He₂³⁺ at a bond length of 0.6 in a magnetic field of 1.5: a lower bound from the local energy, built term by term

An electron moves around two fixed nuclei on the z axis: A, of charge 2, at z = −0.3, and B, of charge 2, at z = 0.3. Its distances are a from A, b from B and ρ from the axis. A magnetic field of strength 1.5 is parallel to z. In the symmetric gauge, and with spin left out, it adds 1.5²/8 times the squared distance from the axis. E is the lowest level with angular momentum 0 about the z axis. In atomic units, without the constant Coulomb energy between A and B,
  H = −∇²/2 + V, with V = −2/a − 2/b + 9ρ²/32.
A large variational calculation gives E ≈ −5.38502 (computed), and the continuum starts at 0.75. The task is to prove a lower bound without a basis set.

Use the prolate spheroidal coordinates λ = 5(a + b)/3 and μ = 5(a − b)/3, and let p = λ² − μ², so that λ ≥ 1, −1 ≤ μ ≤ 1 and V = 81(1 − μ²)(λ² − 1)/3200 − 40λ/(3p). The lowest state is unique and has no nodes, so it is a function of λ and μ that is even in μ. With Δ = ∇²,
  |∇λ|² = 100(λ² − 1)/(9p), |∇μ|² = 100(1 − μ²)/(9p), ∇λ·∇μ = 0, Δλ = 200λ/(9p), Δμ = −200μ/(9p).

The local energy of φ = exp(−S) is
  W = Hφ/φ = V + ΔS/2 − |∇S|²/2.
For any state ψ of this form, integration by parts gives ⟨ψ|H − W|ψ⟩ = ∫|∇ψ − ψ∇φ/φ|²/2 ≥ 0, so E ≥ inf W (Barta's inequality). Here S must be finite inside the region. It may have cusps, but no kink across a surface, which would add a delta function to W. W is concave in the coefficients of S, so optimizing them is a convex problem with one constraint for each configuration, and only a few constraints are active. Adding a multiple of f to S changes W at the rate Δf/2 − ∇S·∇f. It can raise the best bound by at most its coefficient times the sum of these rates, weighted by the active constraints' Lagrange multipliers. Limits are for ε → 0⁺. Where W diverges, the constraint is that its leading coefficient is not negative, and the rates are those of that coefficient. The rates use the printed coefficients. Multipliers and optimized values are only computed. The multipliers add up to 1, apart from those where W diverges, and negligible ones are left out. “Proved” means that W ≥ the bound, with its denominators cleared, was verified rigorously for all configurations by Bernstein subdivision. Proved bounds are rounded down, and the gaps and their percentages come from the bounds and E as printed.

Start with S = αλ, for which
  W = −50α²(λ² − 1)/(9p) + 81(1 − μ²)(λ² − 1)/3200 + 20(5α − 6)λ/(9p).
With α = 1.2, E ≥ −8 is proved, which leaves a gap of 2.6 to the computed E.
At the optimum, the active constraints are:
  (1) λ = 3, μ = 1 (on the axis, 0.60 from B): W = −50α²/9 + 25α/6 − 5, multiplier 1
  (2) λ = 1 + ε, μ = 1 (at B): εW → 50α/9 − 20/3, multiplier 1.7

Each new term comes from a scan of simple ones, with constants sized from the variational wave function. Every candidate in turn is added, with all the coefficients roughly optimized, and one is picked by how much of the gap it closes, with a penalty for a long Δf. The other candidates shown are sampled afterwards, favouring those that gain, but leaving out any that beat it or nearly tie. Pairs of the candidates shown are tried too, though some may be skipped. A pair is kept only if it looks clearly better than those tried that include the term picked and have no tiny coefficient. The search also tries dropping a term that it added earlier, or changing any constant in it. These tries are reported only when they are adopted.

Round 1. About 50 candidates are tried for a term βf, including these:
  f = ln(1 + μ²), Δf = (200(1 − 3μ²)/(1 + μ²) + 400(μ⁴ − μ²)/(1 + μ²)²)/(9p).
  f = 1/(4 + μ) + 1/(4 − μ), Δf = (200μ/(4 + μ)² + 200(1 − μ²)/(4 + μ)³ − 200μ/(4 − μ)² + 200(1 − μ²)/(4 − μ)³)/(9p).
  f = ln(2 + λ), Δf = (200λ/(2 + λ) − 100(λ² − 1)/(2 + λ)²)/(9p).
  f = (1 − μ²)(λ² − 1)/(5 + λ)², Δf = (400(λ² − μ²)/(5 + λ)² + 1200(λ − λ³ − λμ² + λ³μ²)/(5 + λ)³ + 600(1 − 2λ² − μ² + λ⁴ + 2λ²μ² − λ⁴μ²)/(5 + λ)⁴)/(9p).
  f = μ², Δf = 200(1 − 3μ²)/(9p).
With all the coefficients optimized again:
  f | rates at (1), (2) | weighted sum | best β | bound
  ln(1 + μ²) | −1.4, −5.6 | −11 | −0.27 | −5.92
  1/(4 + μ) + 1/(4 − μ) | −0.099, −0.40 | −0.78 | −5.4 | −5.62
  ln(2 + λ) | −2.1, 1.9 | 1.1 | no gain (meaning under about 1% of what is left to gain)
  (1 − μ²)(λ² − 1)/(5 + λ)² | 0.35, 0 | 0.35 | no gain
  μ² | −2.8, −11 | −22 | −0.18 | −5.57
Keep μ², so that S = αλ + βμ².
With β = −0.18 and α = 0.92, E ≥ −5.577 is proved, which leaves a gap of 0.19.
At the optimum, the active constraint is:
  (1) λ = 1.68, μ = 0.62 (0.32 from B): multiplier 1

Round 2. About 50 candidates are tried for a term γf, including these:
  f = ln(10 + λ² − μ²), Δf = (400(λ² − μ² − λ⁴ + μ⁴)/(10 + λ² − μ²)² − 200(2 − 3λ² − 3μ²)/(10 + λ² − μ²))/(9p).
  f = ln(λ² + μ²), Δf = 200(2 + λ² + μ²)/(9(λ² + μ²)²).
  f = (1 − μ²)(λ² − 1)/(0.5 + λ)², Δf = (400(λ² − μ²)/(0.5 + λ)² + 1200(λ − λ³ − λμ² + λ³μ²)/(0.5 + λ)³ + 600(1 − 2λ² − μ² + λ⁴ + 2λ²μ² − λ⁴μ²)/(0.5 + λ)⁴)/(9p).
  f = μ⁴/λ, Δf = 200(6μ²/λ − μ⁴/λ³ − 10μ⁴/λ)/(9p).
  f = ln(5 + λ), Δf = (200λ/(5 + λ) − 100(λ² − 1)/(5 + λ)²)/(9p).
  f = ln(0.5 + λ), Δf = (200λ/(0.5 + λ) − 100(λ² − 1)/(0.5 + λ)²)/(9p).
  f = ln(1 + μ²).
With all the coefficients optimized again:
  f | rate at (1) | best γ | bound
  ln(10 + λ² − μ²) | 0.35 | 0.27 | −5.484
  ln(λ² + μ²) | −2.1 | −0.026 | −5.521
  (1 − μ²)(λ² − 1)/(0.5 + λ)² | −1.0 | −0.037 | −5.538
  μ⁴/λ | 2.9 | 0.011 | −5.543
  ln(5 + λ) | −0.091 | −0.53 | −5.526
  ln(0.5 + λ) | −0.87 | −0.14 | −5.452
  ln(1 + μ²) | −1.1 | −0.022 | −5.553
Keep ln(0.5 + λ), so that S = αλ + βμ² + γ ln(0.5 + λ).
With γ = −0.14, β = −0.17 and α = 0.979, E ≥ −5.453 is proved, which leaves a gap of 0.068.
At the optimum, the active constraints are:
  (1) λ = 1.62, μ = 0.61 (0.30 from B): multiplier 0.65
  (2) λ = 3.5, μ = 1 (on the axis, 0.75 from B): multiplier 0.26
  (3) λ = 1, μ = 0.54 (between A and B, 0.14 from B): multiplier 0.09
Constraint (2) lies on μ = 1, where
  W = 100γλ/(9(0.5 + λ)(λ² − 1)) − 50γ/(9(0.5 + λ)²) − 200β/(9(λ² − 1)) + 20(5α − 6)λ/(9(λ² − 1)) − 50(α + γ/(0.5 + λ))²/9.

Round 3. About 40 candidates are tried for a term δf, including these:
  f = μ²/λ, Δf = 200(1/λ − μ²/λ³ − 3μ²/λ)/(9p).
  f = ln(5 + λ²), Δf = (200(3λ² − 1)/(5 + λ²) + 400(λ² − λ⁴)/(5 + λ²)²)/(9p).
  f = μ⁴/λ.
  f = (1 − μ²)(λ² − 1)/(20 + λ²), Δf = (400(λ² − μ²)/(20 + λ²) − 200(1 − 8λ² − μ² + 7λ⁴ + 8λ²μ² − 7λ⁴μ²)/(20 + λ²)² + 800(λ² − 2λ⁴ − λ²μ² + λ⁶ + 2λ⁴μ² − λ⁶μ²)/(20 + λ²)³)/(9p).
  f = (1 − μ²)(λ² − 1)/(5 + λ)².
  f = 1/(2 + μ) + 1/(2 − μ), Δf = −800(4 − 9μ² − μ⁴)/(9(λ² − μ²)(μ² − 4)³).
  f = λ(1 − μ²)(λ² − 1)/(5 + λ), Δf = (−200(3λ − 5λ³ − λμ² + 3λ³μ²)/(5 + λ) − 200(1 − 5λ² − μ² + 4λ⁴ + 5λ²μ² − 4λ⁴μ²)/(5 + λ)² + 200(λ − 2λ³ − λμ² + λ⁵ + 2λ³μ² − λ⁵μ²)/(5 + λ)³)/(9p).
With all the coefficients optimized again:
  f | rates at (1), (2), (3) | weighted sum | best δ | bound
  μ²/λ | 0.74, 0.27, −0.41 | 0.51 | 0.0075 | −5.450
  ln(5 + λ²) | 0.61, −3.1, 5.2 | 0.059 | no gain
  μ⁴/λ | 3.2, −0.30, 14 | 3.3 | 0.0059 | −5.435
  (1 − μ²)(λ² − 1)/(20 + λ²) | 0.15, 0.69, 1.1 | 0.38 | 0.053 | −5.442
  (1 − μ²)(λ² − 1)/(5 + λ)² | 0.034, 0.31, 0.62 | 0.16 | 0.12 | −5.442
  1/(2 + μ) + 1/(2 − μ) | 0.45, −0.88, 2.2 | 0.26 | 0.034 | −5.446
  λ(1 − μ²)(λ² − 1)/(5 + λ) | 3.3, 9.2, 3.7 | 4.9 | 0.013 | −5.421
Keep λ(1 − μ²)(λ² − 1)/(5 + λ), so that S = αλ + βμ² + γ ln(0.5 + λ) + δλ(1 − μ²)(λ² − 1)/(5 + λ).
With δ = 0.0127, γ = −0.133, β = −0.169 and α = 0.9734, E ≥ −5.422 is proved, which leaves a gap of 0.037.
At the optimum, the active constraints are:
  (1) λ = 1.93, μ = 0.64 (0.39 from B): multiplier 0.81
  (2) λ = 1, μ = 0.61 (between A and B, 0.12 from B): multiplier 0.12
  (3) λ = 4, μ = 0 (in the midplane): multiplier 0.07
Constraint (2) lies on λ = 1, where
  W = 100β/9 + 100δ/27 − 200β²μ²/9 + 20(15α + 10γ − 18)/(27(1 − μ²)) − 200βμ²/(9(1 − μ²)).

Round 4. About 40 candidates are tried for a term ηf, including these:
  f = μ²(1 − μ²)(λ² − 1), Δf = −200(1 − λ² − 8μ² + 6λ²μ² + 9μ⁴ − 7λ²μ⁴)/(9p).
  f = ln(2 + μ) + ln(2 − μ), Δf = (−200μ/(2 + μ) − 100(1 − μ²)/(2 + μ)² + 200μ/(2 − μ) − 100(1 − μ²)/(2 − μ)²)/(9p).
  f = μ⁴, Δf = 400(3μ² − 5μ⁴)/(9p).
  f = λμ⁴, Δf = 200λ(2μ² − 3μ⁴)/(3p).
  f = (1 − μ²)(λ² − 1)/λ², Δf = 200(3/λ⁴ − 3μ²/λ⁴ − 1 − 2μ²/λ² + 3μ²)/(9p).
  f = μ²/λ², Δf = 200(1/λ² − 3μ²/λ⁴ − 2μ²/λ²)/(9p).
  f = μ²(1 − μ²)(λ² − 1)/λ, Δf = −200(1/λ − μ²/λ³ − λ − 9μ²/λ + μ⁴/λ³ + 8λμ² + 10μ⁴/λ − 9λμ⁴)/(9p).
With all the coefficients optimized again:
  f | rates at (1), (2), (3) | weighted sum | best η | bound
  μ²(1 − μ²)(λ² − 1) | −8.6, 8.3, 10 | −5.3 | −0.0018 | −5.414
  ln(2 + μ) + ln(2 − μ) | −0.073, −0.83, −0.17 | −0.17 | −0.14 | −5.399
  μ⁴ | 3.1, 17, 0 | 4.6 | 0.0056 | −5.396
  λμ⁴ | 5.6, 20, 0 | 6.9 | 0.0032 | −5.401
  (1 − μ²)(λ² − 1)/λ² | −1.4, 22, −1.0 | 1.4 | 0.0035 | −5.417
  μ²/λ² | 0.99, −12, 0.043 | −0.64 | −0.0029 | −5.420
  μ²(1 − μ²)(λ² − 1)/λ | −5.6, 8.3, 2.6 | −3.4 | −0.0041 | −5.411
Keep μ⁴, so that S = αλ + βμ² + γ ln(0.5 + λ) + δλ(1 − μ²)(λ² − 1)/(5 + λ) + ημ⁴.
With η = 0.0057, δ = 0.0123, γ = −0.135, β = −0.1712 and α = 0.9714, E ≥ −5.3968 is proved, which leaves a gap of 0.012.
At the optimum, the active constraints are:
  (1) λ = 1.92, μ = 0.7 (0.37 from B): multiplier 0.63
  (2) λ = 1, μ = 0.26 (between A and B, 0.22 from B): multiplier 0.16
  (3) λ = 3.4, μ = 0 (in the midplane): multiplier 0.13
  (4) λ = 1.6, μ = 1 (on the axis, 0.18 from B): multiplier 0.08

Round 5. Try other constants in the term ln(0.5 + λ), written as ln(k + λ):
  k = 0.1: −5.4035
  k = 0.2: −5.4013
  k = 1: −5.3913
  k = 3: −5.4204
Keep k = 1, so that S = αλ + βμ² + γ ln(1 + λ) + δλ(1 − μ²)(λ² − 1)/(5 + λ) + ημ⁴.
With η = 0.0057, δ = 0.0107, γ = −0.218, β = −0.1715 and α = 0.9917, E ≥ −5.3915 is proved, which leaves a gap of 0.0065.
At the optimum, the active constraints are:
  (1) λ = 1.75, μ = 0.75 (0.30 from B): multiplier 0.55
  (2) λ = 3.2, μ = 0.5 (0.81 from B): multiplier 0.25
  (3) λ = 1, μ = 0 (between A and B, in the midplane): W = 100α/9 + 100β/9 + 50γ/9 + 100δ/27 − 40/3, multiplier 0.16
  (4) λ = 1.56, μ = 1 (on the axis, 0.17 from B): multiplier 0.04

Round 6. About 35 candidates are tried for a term ζf, including these:
  f = (1 − μ²)(λ² − 1)/(0.5 + λ)².
  f = μ²/λ.
  f = μ²/λ².
  f = μ²(1 − μ²)(λ² − 1).
  f = λ(1 − μ²)(λ² − 1)/(0.5 + λ), Δf = (−200(3λ − 5λ³ − λμ² + 3λ³μ²)/(0.5 + λ) − 200(1 − 5λ² − μ² + 4λ⁴ + 5λ²μ² − 4λ⁴μ²)/(0.5 + λ)² + 200(λ − 2λ³ − λμ² + λ⁵ + 2λ³μ² − λ⁵μ²)/(0.5 + λ)³)/(9p).
With all the coefficients optimized again:
  f | rates at (1), (2), (3), (4) | weighted sum | best ζ | bound
  (1 − μ²)(λ² − 1)/(0.5 + λ)² | 0.14, −1.0, 9.9, 5.2 | 1.6 | 0.0017 | −5.3899
  μ²/λ | −0.24, 0.37, 11, −7.8 | 1.4 | 0.0017 | −5.3897
  μ²/λ² | 1.0, 0.21, 11, −1.8 | 2.3 | 0.00081 | −5.3898
  μ²(1 − μ²)(λ² − 1) | −6.7, −11, 0, 22 | −5.6 | −0.00030 | −5.3903
  λ(1 − μ²)(λ² − 1)/(0.5 + λ) | 7.0, −24, 15, 17 | 0.93 | 0.00085 | −5.3909
Keep μ²/λ, so that S = αλ + βμ² + γ ln(1 + λ) + δλ(1 − μ²)(λ² − 1)/(5 + λ) + ημ⁴ + ζμ²/λ.
With ζ = 0.0017, η = 0.0058, δ = 0.0105, γ = −0.2184, β = −0.1728 and α = 0.9919, E ≥ −5.3898 is proved, which leaves a gap of 0.0048.

In all, S = 0.9919λ − 0.1728μ² − 0.2184 ln(1 + λ) + 0.0105λ(1 − μ²)(λ² − 1)/(5 + λ) + 0.0058μ⁴ + 0.0017μ²/λ
gives E ≥ −5.3898. The gap is 0.18% of the first one, and 0.078% of the binding energy. Optimized, all the terms give −5.3897, and leaving out one that was added earlier would give:
  without μ²: −5.76
  without ln(1 + λ): −5.482
  without λ(1 − μ²)(λ² − 1)/(5 + λ): −5.437
  without μ⁴: −5.416